Sturmian bounds for He₂H₇¹⁰⁺ as a piece of the square lattice

Nuclei 1–9, of charges 1, 1, 2, 1, 1, 1, 2, 1, 1, are fixed in the xy plane at (0,1), (1,0), (1,1), (1,2), (2,2), (3,0), (3,1), (3,2) and (4,1), in units of 0.6. An electron in ℝ³, at distances r₁, …, r₉ from them, has H = −½Δ − 1/r₁ − 1/r₂ − 2/r₃ − 1/r₄ − 1/r₅ − 1/r₆ − 2/r₇ − 1/r₈ − 1/r₉ in atomic units. We enclose its ground energy E.

Bounds are rounded outwards (lower ones down, upper ones up), and the ratios Mv/v up for E's lower bound and down for its upper one. Gaps and percentages of −E come from the printed bounds.

The point group C₂v makes the sites within {1,9}, {2,6}, {3,7} and {4,8} equivalent. The table gives the distances Rᵢⱼ, the potential of the other charges Zⱼ, and ⟨H⟩ (rounded up) in each nucleus's own 1s orbital. Distances, overlaps and matrices are shown rounded, but used unrounded.
site | to 1,9 | to 2,6 | to 3,7 | to 4,8 | to 5 | Σ Zⱼ/Rᵢⱼ | 1s energy
1 | 2.4 | 0.849, 1.90 | 0.6, 1.8 | 0.849, 1.90 | 1.34 | 9.02 | −6.82
2 | 0.849, 1.90 | 1.2 | 0.6, 1.34 | 1.2, 1.70 | 1.34 | 9.53 | −7.24
3 | 0.6, 1.8 | 0.6, 1.34 | 1.2 | 0.6, 1.34 | 0.849 | 9.89 | −10.7
4 | 0.849, 1.90 | 1.2, 1.70 | 0.6, 1.34 | 1.2 | 0.6 | 10.5 | −7.48
5 | 1.34 (×2) | 1.34 (×2) | 0.849 (×2) | 0.6 (×2) | – | 11.0 | −7.84
Site 3 gives E ≤ −10.7, and merging all 11 units of charge gives E ≥ −60.5.

In the inner product of −½Δ + k²/2, k/rᵢ = Σₙ Pᵢₙ/n, where Pᵢₙ projects on the n² Sturmians of shell n about site i (hydrogen orbitals, all with exponent k). So H ≥ −k²/2 exactly when K = Σ ZᵢPᵢₙ/n is at most k (Birman–Schwinger). Past shell N, replacing 1/n by 1/(N+1) raises K and gives a lower bound on E, while replacing it by 0 gives an upper bound. As Σₙ Pᵢₙ = 1, either leaves a finite matrix.

For N = 1, K ≤ 5.5 + ½Σ ZᵢPᵢ₁, and that sum's nonzero eigenvalues are those of Mᵢⱼ = S(Rᵢⱼ)Zⱼ, with the overlap S(R) = (1+kR)e^(−kR). For a positive v, the top one lies between the least and greatest (Mv)ᵢ/vᵢ (Collatz–Wielandt). At k = 6.6, S(0.6) = 0.095, S(0.849) = 0.024, S(1.2) = 0.0032, S(1.34) = 0.0014 and the rest are under 0.0005. Here are M, with its columns summed over equivalent sites, and a v:
M | 1,9 | 2,6 | 3,7 | 4,8 | 5 | v | Mv/v
1 | 1.000 | 0.024 | 0.189 | 0.024 | 0.001 | 1 | 1.429
2 | 0.024 | 1.003 | 0.192 | 0.003 | 0.001 | 1 | 1.417
3 | 0.095 | 0.096 | 2.006 | 0.096 | 0.024 | 2 | 2.162
4 | 0.024 | 0.003 | 0.192 | 1.003 | 0.095 | 1 | 1.510
5 | 0.003 | 0.003 | 0.098 | 0.189 | 1 | 1 | 1.390
So K ≤ 5.5 + 2.162/2 ≤ 6.6, and E ≥ −21.78.
For the upper bound, K ≥ Σ ZᵢPᵢ₁. At k = 3.2, S(0.6) = 0.428, S(0.849) = 0.246, S(1.2) = 0.104, S(1.34) = 0.072, S(1.70) = 0.028, S(1.8) = 0.021, S(1.90) = 0.016 and S(2.4) = 0.0040. Here are M, with its columns summed over equivalent sites, and a v:
M | 1,9 | 2,6 | 3,7 | 4,8 | 5 | v | Mv/v
1 | 1.004 | 0.262 | 0.899 | 0.262 | 0.072 | 4 | 3.257
2 | 0.262 | 1.104 | 1.001 | 0.132 | 0.072 | 4 | 3.373
3 | 0.449 | 0.500 | 2.208 | 0.500 | 0.246 | 7 | 3.283
4 | 0.262 | 0.132 | 1.001 | 1.104 | 0.428 | 5 | 3.248
5 | 0.145 | 0.145 | 0.984 | 0.856 | 1 | 5 | 3.464
So K reaches 3.248 ≥ 3.2, and E ≤ −5.12.

More shells, with k tuned, give these bounds in interval arithmetic. Only functions invariant under C₂v are needed, as the ground state is positive.
N | functions | tail 11/(N+1) | lower | upper | gap/(−E) | time
1 | 5 | 11/2 | −21.4 | −5.2 | 136% | 20 ms
2 | 19 | 11/3 | −14.2 | −8.0 | 52% | 20 ms
3 | 47 | 11/4 | −12.6 | −10.1 | 21% | 20 ms
4 | 93 | 11/5 | −12.13 | −11.20 | 7.8% | 30 ms
6 | 258 | 11/7 | −11.97 | −11.77 | 1.7% | 60 ms
8 | 550 | 11/9 | −11.933 | −11.872 | 0.51% | 0.2 s
12 | 1659 | 11/13 | −11.920 | −11.903 | 0.14% | 2.6 s
From N = 8 to 12 the gap falls like N^−3.2. The upper bound passes site 3's −10.7 by N = 4. An uncertified Ritz calculation in 441 Gaussians gives −11.913.

A cut only misprices the weight beyond it. Here, uncertified, are the N = 12 trial state's weights ⟨Pᵢₙ⟩ in percent, the Gaussians' ⟨1/rᵢ⟩ = −∂E/∂Zᵢ, and the same derivative of the N = 2 lower bound.
site | n=1 | 2 | 3 | 4 | 5 | n>5 | ⟨1/rᵢ⟩ | at N=2
1 | 3.9 | 15.8 | 25.7 | 20.7 | 13.9 | 20.0 | 0.950 | 1.67
2 | 6.1 | 21.6 | 31.1 | 22.1 | 11.5 | 7.6 | 1.10 | 1.66
3 | 30.4 | 26.0 | 19.5 | 14.0 | 6.3 | 3.8 | 1.69 | 2.72
4 | 11.1 | 29.2 | 29.4 | 15.6 | 8.3 | 6.4 | 1.28 | 1.75
5 | 17.1 | 35.9 | 30.9 | 10.9 | 2.8 | 2.4 | 1.49 | 1.71
So ⟨−½Δ⟩ ≈ −11.91 + 2×0.950 + 2×1.10 + 4×1.69 + 2×1.28 + 1.49 ≈ 3.0. Cutting only some sites from 8 shells to 2 drops the lower bound from −11.94 to −12.42 for {1,9} (4.0% of −E), −12.35 for {3,7} (3.4%), −12.27 for {2,6} (2.8%), −12.19 for {4,8} (2.1%) and −12.00 for {5} (0.50%).

Taking one nucleus away, with the others fixed, releases its repulsion less the rise in E:
removed | N | new E | repulsion lost | net energy released
1 | 8 | [−11.098, −11.054] | [9.017, 9.018] | [8.151, 8.213]
2 | 8 | [−10.941, −10.885] | [9.530, 9.531] | [8.495, 8.569]
3 | 8 | [−9.702, −9.640] | [19.782, 19.783] | [17.502, 17.582]
4 | 8 | [−10.824, −10.765] | [10.452, 10.453] | [9.297, 9.374]
5 | 13 | [−10.552, −10.537] | [11.028, 11.029] | [9.645, 9.678]
Losing nucleus 3 provably releases most among these.